Stark shift of 2-fluoro-5-methylfuran at 40 kV/cm

Treat 2-fluoro-5-methylfuran (SMILES Cc1ccc(F)o1) as a rigid rotor with principal axes a, b and c, ignoring nuclear spin. Its calculated dipole (B3LYP/def2-SVPD) is 1.72 D along the a axis and 1.04 D along the b axis. With no angular momentum about the field, a state is a function of the field's direction n = (x, y, z) in the frame (a, b, c). In GHz, with its rounded rotational constants, a coupling of 0.5034 per D·kV/cm and L = −i n×∇ on the unit sphere,

H = 6.4 L_x² + 2.14 L_y² + 1.62 L_z² − 34.6x − 20.9y.

Bound its lowest eigenvalue E, and how well 40 kV/cm orients the dipole. All claims are about this model, not about experiment.

Bounds, including derived ones and any figure marked "at least", are rounded outwards (lower ones down, upper ones up), and the field term's minimum is rounded down. Gaps and percentages come from the printed bounds.

The field term alone gives E ≥ −40.4224. To use the kinetic energy, take Barta's bound E ≥ min Hψ/ψ with ψ = exp(k·n). The linear part of this local energy is (3.76k_x − 34.6)x + (8.02k_y − 20.9)y, when k_z = 0, and the rest is −6.4(n×k)_x² − 2.14(n×k)_y² − 1.62(n×k)_z². Cancelling the linear part, with k ≈ (9.2, 2.61, 0), proves E ≥ −225, worse than before. The better choice k = (2.2, 1, 0) has

Hψ/ψ ≈ −26.328x − 12.88y − 1.62x² + 7.128xy − 7.841y² − 16.758z².

Add 16.76(x² + y² + z² − 1), which is zero, and complete the squares:

15.14(x + 0.2354y − 0.8695)² + 8.08(y − 0.4135)² + 0.0024z² − 29.587.

Done in exact fractions, this gives E ≥ −29.59.

From above, k = (2.7, 1.2, 0) has |⟨n⟩| = coth 2|k| − 1/(2|k|) = 0.8307904, with |k| = 2.954657, and energy (0.8307904/2.954657)(1.88·2.7² + 4.01·1.2² − 34.6·2.7 − 20.9·1.2). Hence E ≤ −27.842.

For a convergent ladder, keep the spherical harmonics up to J, and within the rest replace the field term by its minimum, about −40.4224. That lowers H and leaves only shell J + 1 coupled; higher shells lie above 1.62(J + 2)(J + 3) − 40.4224. At J = 0 the coupled levels solve E = −34.6²/[3(−36.66 − E)] − 20.9²/[3(−32.40 − E)], the rest of shell 1 lies at −31.88, and the bound is the least of all these.

J | lower | Ritz (upper) | gap/|E| | time
0 | −48 | 0 | 172% | 6 ms
1 | −41 | −21 | 72% | 5 ms
2 | −32.3 | −26.5 | 21% | 5 ms
3 | −28.23 | −27.73 | 1.8% | 7 ms
4 | −27.931 | −27.904 | 0.097% | 9 ms
5 | −27.91850 | −27.91754 | 0.0034% | 8 ms
6 | −27.918160 | −27.918135 | 9.0×10⁻⁵% | 10 ms
7 | −27.918153 | −27.918152 | 3.6×10⁻⁶% | 10 ms

So the exponentials miss E by 6.0% from below and 0.27% from above, and the ladder passes them at J = 3 and J = 4. Second-order perturbation theory, −(34.6²/3.76 + 20.9²/8.02)/3 = −124.3, is too low by at least 96. Harmonic libration about the field, with quanta 11.44 and 16.28, gives half their sum less 40.4224, or −26.56, too high by at least 1.3. Taken alone, the dipole along a gives [−24.165, −24.164] and the dipole along b gives [−10.237, −10.236]; their sum is too low by at least 6.4.

E is concave in the field, and its slope against the relative field is −√(34.6² + 20.9²)⟨cos⟩, for the angle between dipole and field. At 39.6 and 40.4 kV/cm it is at least −27.58357 and −28.25309, against at most −27.91815 midway. So (−27.58357 + 27.91815)/0.01 ≤ √(34.6² + 20.9²)⟨cos⟩ ≤ (−27.91815 + 28.25309)/0.01, and for 2-fluoro-5-methylfuran ⟨cos⟩ lies in [0.82770, 0.82861]. The last Ritz state has ⟨n⟩ = (0.757, 0.348, 0), uncertified, for a dipole along (0.856, 0.517, 0). The next eigenvalue of this H, 3.76 above E without a field, lies in [−14.12765, −14.12762] by the last row's matrices, which is 13.7905 to 13.7906 above it.

Gaps and ratios use the printed bounds unless stated. Intermediate decimals and uncertified values are each rounded from full precision. The comparisons with E use the table's best bounds, which are tighter than the worked exponentials'.